Lower bounds from smaller clusters, for charges (−1, −1, −1, −1, +4) of masses (10, 5, 5, 3, 1) in a plane

Five point charges move in a continuous plane, with H = Σ pᵢ²/2mᵢ + Σᵢ<ⱼ qᵢqⱼ/rᵢⱼ and ħ = 1. Particles 1 to 5 have charges −1, −1, −1, −1, +4 and masses 10, 5, 5, 3, 1. E is the bottom of the spectrum, at zero total momentum, with identical particles symmetric in space. Labels such as 15 name groups of particles. Bound E by splitting H.

Bounds are rounded outwards (lower ones down, upper ones up). Gaps, and percentages of them, come from the printed numbers.

If H is split into pieces, E is at least the sum of their ground energies. An attraction −g/r with kinetic energy νk²/2, where the momentum k is conjugate to the separation, has the ground energy −2g²/ν. An isolated pair has ν = 1/mᵢ + 1/mⱼ:
attracting pairs | g | ν | energy alone
15 | 4 | 1.1 | −29.09
25, 35 | 4 | 1.2 | −80/3
45 | 4 | 4/3 | −24

Drop the repulsions (12, 13, 14, 23, 24, 34) and divide each particle's kinetic energy equally among its attractions. Rounded down, the pairs get ν₁₅ = 0.35; ν₂₅ = ν₃₅ = 0.45; ν₄₅ = 7/12, so E ≥ −2[16/0.35 + 2 × 16/0.45 + 16/(7/12)] ≥ −288.51. Better, particle 5 gives 0.36 to 15, 0.26 to 25, 0.26 to 35 and 0.12 to 45. Then ν₁₅ = ν₂₅ = ν₃₅ = 0.46; ν₄₅ = 0.4533, and E ≥ −2[3 × 16/0.46 + 16/0.4533] ≥ −279.29.

At zero total momentum p₁ can be eliminated, and any combination Σcₙpₙ with cⱼ − cᵢ = 1 (and c₁ = 0) is conjugate to the separation of i and j. A semidefinite program picks
k₁₅ = 0.414p₂ + 0.414p₃ + 0.422p₄ + p₅, ν₁₅ = 0.648
k₂₅ = −0.514p₂ + 0.016p₃ + 0.022p₄ + 0.486p₅, ν₂₅ = 0.711
k₃₅ = 0.016p₂ − 0.514p₃ + 0.022p₄ + 0.486p₅, ν₃₅ = 0.711
k₄₅ = 0.012p₂ + 0.012p₃ − 0.626p₄ + 0.374p₅, ν₄₅ = 0.806
To three decimals, Σνk² is 0.299p₂² + 0.299p₃² + 0.432p₄² + 1.097p₅² + 0.199p₂·p₃ + 0.199p₂·p₄ + 0.2p₂·p₅ + 0.199p₃·p₄ + 0.2p₃·p₅ + 0.2p₄·p₅, and twice the kinetic energy is 0.3p₂² + 0.3p₃² + 0.433p₄² + 1.1p₅² + 0.2p₂·p₃ + 0.2p₂·p₄ + 0.2p₂·p₅ + 0.2p₃·p₄ + 0.2p₃·p₅ + 0.2p₄·p₅. Unrounded, the latter minus the former is positive semidefinite. So E ≥ −2[16/0.648 + 2 × 16/0.711 + 16/0.806] ≥ −179.10.

A triple can also keep part of a repulsion. Each takes a positive part of the kinetic form, which fixes its three ν (rounded here, with their shares of the isolated values; the rest of each is spent in triples that lack that pair). Its energy is at least inf (hφ)/φ for its Hamiltonian h and any φ > 0 (Barta). Here log φ is a polynomial of 255 terms in compactified distances, and Bernstein expansions verify the infimum. With optimized shares:
125 (and likewise 135): potential −1.48/r₁₅ − 1.64/r₂₅ + 1/r₁₂, with ν₁₅ = 0.3339 (30%), ν₂₅ = 0.4075 (34%), ν₁₂ = 0.0651 (22%). Its pair 25 alone would have −13.20, and the triple is above −20.472.
145: potential −1.04/r₁₅ − 1.52/r₄₅ + 1/r₁₄, with ν₁₅ = 0.2208 (20%), ν₄₅ = 0.4000 (30%), ν₁₄ = 0.0886 (20%). Its pair 45 alone would have −11.55, and the triple is above −14.837.
235: potential −1.36/r₂₅ − 1.36/r₃₅ + 1/r₂₃, with ν₂₅ = 0.3210 (27%), ν₃₅ = 0.3210 (27%), ν₂₃ = 0.0699 (17%). Its pair 25 alone would have −11.52, and the triple is above −16.436.
245 (and likewise 345): potential −1/r₂₅ − 1.24/r₄₅ + 1/r₂₄, with ν₂₅ = 0.2229 (19%), ν₄₅ = 0.3106 (23%), ν₂₄ = 0.0787 (15%). Its pair 45 alone would have −9.901, and the triple is above −12.266, by a smaller φ of 107 terms.
So E ≥ −2 × 20.472 − 14.837 − 16.436 − 2 × 12.266 ≥ −96.75.

From above, 300 correlated Gaussians give E ≤ −83.59, in ball arithmetic. Relative to that energy:
pieces | E ≥ | gap | seconds
pairs, equal shares | −288.51 | 245% | –
pairs, tuned shares | −279.29 | 234% | –
pairs, mixed momenta | −179.10 | 114% | 0.03
triples | −96.75 | 16% | 220
Thus −96.75 ≤ E ≤ −83.59, from the row for triples. Triples close 86% of the gap that pairs leave.

The rest is uncertified. The triples' own trial energies add up to −95.04, so up to about 13% of their gap comes from bounding them, and the rest from the splitting. With the repulsions dropped, the best triples would give about −171. In the Gaussian state the repulsion is 21.4 (12, 13), 8.81 (14), 9.47 (23) and 15.8 (24, 34), or 58% of the pairs' gap of 95.51. Each triple's mean in that state exceeds its bound. The last column is the loss, relative to |E|, of the best splitting without that triple and its copies.
triple | mean | excess, over all copies | loss without it
125 (×2) | −18.179 | 4.586 | 30%
145 | −12.736 | 2.101 | 11%
235 | −14.335 | 2.101 | 11%
245 (×2) | −10.083 | 4.366 | 20%

The relaxations' optimal ⟨1/r⟩, beside the Gaussian state's:
pairs | coupling | pairs' optimum | triples' optimum | Gaussians
12, 13 | +1 | dropped | 9.1 | 10.7
14 | +1 | dropped | 7.6 | 8.81
15 | −4 | 24.7 | 17 | 16.4
23 | +1 | dropped | 7.7 | 9.47
24, 34 | +1 | dropped | 6.5 | 7.92
25, 35 | −4 | 22.5 | 15 | 14.1
45 | −4 | 19.9 | 13 | 11.2